Lower bounds from spin-reflection positivity for a seven-site cluster with nine bonds in the extended Hubbard model

The seven sites have one orbital each, and the nine bonds are 1–2–3–4–5–6, 1–6, 1–7, 3–7 and 5–7. The Hamiltonian is H = −t Σ hᵢⱼ + U Σ nᵢ↑nᵢ↓ + V Σ (nᵢ − 1)(nⱼ − 1), where hᵢⱼ = Σσ (c†ᵢσ cⱼσ + h.c.) hops along a bond. Here t = 1, U = 8 and V = 2 on the bonds, so energies are in units of t.

E(M) is the lowest energy of this finite lattice model with seven electrons and Sᶻ = M, that is, with total spin at least M. We certify these energies and the spin gap.

Bounds are rounded outwards (lower ones down, upper ones up), unless marked ≈. Differences and percentages come from the printed numbers.

Sites 2, 4, 6 and 7 form one sublattice, against three in the other, and we start from half the difference, M = 1/2. Exchange particles and holes for the down spins, with a sign on one sublattice. A state becomes a 35×35 matrix W, indexed by the occupations a of four up electrons and b of four down holes. H acts as L(W) = TW + WT + D∘W, where T is the spinless hopping, ∘ multiplies entries, and D(a, b) = ½Σᵢⱼ Vᵢⱼ(aᵢ − bᵢ)(aⱼ − bⱼ) with Vᵢᵢ = 8. Moving one electron from site 1 to 2 costs D = 8 − 2 = 6. The matrix V has no eigenvalue below 2.70, so the cross term −a·Vb is minus a Gram matrix.

Replacing a Hermitian W by |W| can't raise that term and changes no other, so some lowest state has W₀ ⪰ 0 (Lieb). If W ≻ 0 and L(W) ⪰ eW, then E(1/2) tr(W₀W) = tr(W₀L(W)) ≥ e tr(W₀W). This matrix form of Barta's bound needs only 35×35 factorizations for 1,225 amplitudes. The one-electron levels are ±2.646, ±1 (twice) and 0. W = 1 has L(W) = 2T, so the lowest four give e ≈ 2×(−4.646) = −9.292. The best determinant found gives −2.73079 and a converged Lanczos vector −3.28721. Errors below are measured from the latter, as shares of the correlation energy between the two, 0.55642.

The matrix exp(−βT) is a projected spin-density-wave state, and multiplying its entries by exp(−gD), a Jastrow factor, keeps it positive. With tr W² = 1 and δ = 10⁻⁷ added to the diagonal, the largest e and the Rayleigh quotient bracket E(1/2) (a dash is below −100):

β | g = 0 | g = 0.05 | g = 0.1 | g = 0.2 | g = 0.3
0.15 | [−6.0, −2.2] | [−6.7, −1.8] | [−7.3, −1.4] | [−8.1, −0.8] | [−8.7, −0.4]
0.3 | [−5.6, −2.98] | [−4.8, −2.79] | [−5.7, −2.39] | [−7.1, −1.5] | [−8.0, −0.9]
0.4 | [−14, −2.88] | [−4.4, −3.03] | [−4.9, −2.77] | [−6.5, −1.8] | [−7.7, −1.1]
0.7 | [−70, −1.7] | [−15, −2.83] | [−4.4, −3.14] | [−5.3, −2.57] | [−6.8, −1.6]
1.5 | [–, 0.5] | [−34, −1.5] | [−11.2, −2.61] | [−6.1, −3.00] | [−6.1, −2.1]
3 | [–, 1.4] | [−43, −0.7] | [−18, −2.0] | [−9.4, −2.94] | [−7.6, −2.33]

The best lower bound here, at β = 0.7 and g = 0.1, errs by 200%, and the best upper bound, at the same point, by 26%. Lanczos vectors grown from W = 1 needn't be positive, so δ is tuned for their lower bounds.

steps | least eigenvalue of W | δ | E(1/2) ≥ | error | E(1/2) ≤ | error
4 | 0.02 | 0.1 | −4.50 | 218% | −3.058 | 41%
8 | 0.01 | 0.03 | −3.85 | 101% | −3.241 | 8.3%
12 | 0.02 | 0.03 | −3.73 | 80% | −3.2778 | 1.7%
16 | 0.02 | 0.003 | −3.44 | 27% | −3.28671 | 0.090%
24 | 0.02 | 3×10⁻⁴ | −3.300 | 2.3% | −3.28720 | 0.0018%

After 55 Lanczos steps, W's eigenvalues begin 0.728, 0.285, 0.237, 0.237 and 0.194. With δ = 10⁻⁷ it proves −3.28722 ≤ E(1/2) ≤ −3.28721, in 0.01 s. Other sectors go the same way.

M | size of W | free electrons | E(M) ≥ | E(M) ≤ | E(M) − E(M − 1)
1/2 | 35 | −9.292 | −3.2873 | −3.2872 | –
3/2 | 21 | −7.292 | −2.7285 | −2.7284 | [0.5587, 0.5589]
5/2 | 7 | −5.292 | −1.7164 | −1.7163 | [1.0120, 1.0122]
7/2 | 1 | 0.000 | 0.0000 | 0.0000 | [1.7163, 1.7164]

So the ground state is a doublet, and the lowest state of higher spin is 0.5587 to 0.5589 above it, against 2.000 for free electrons.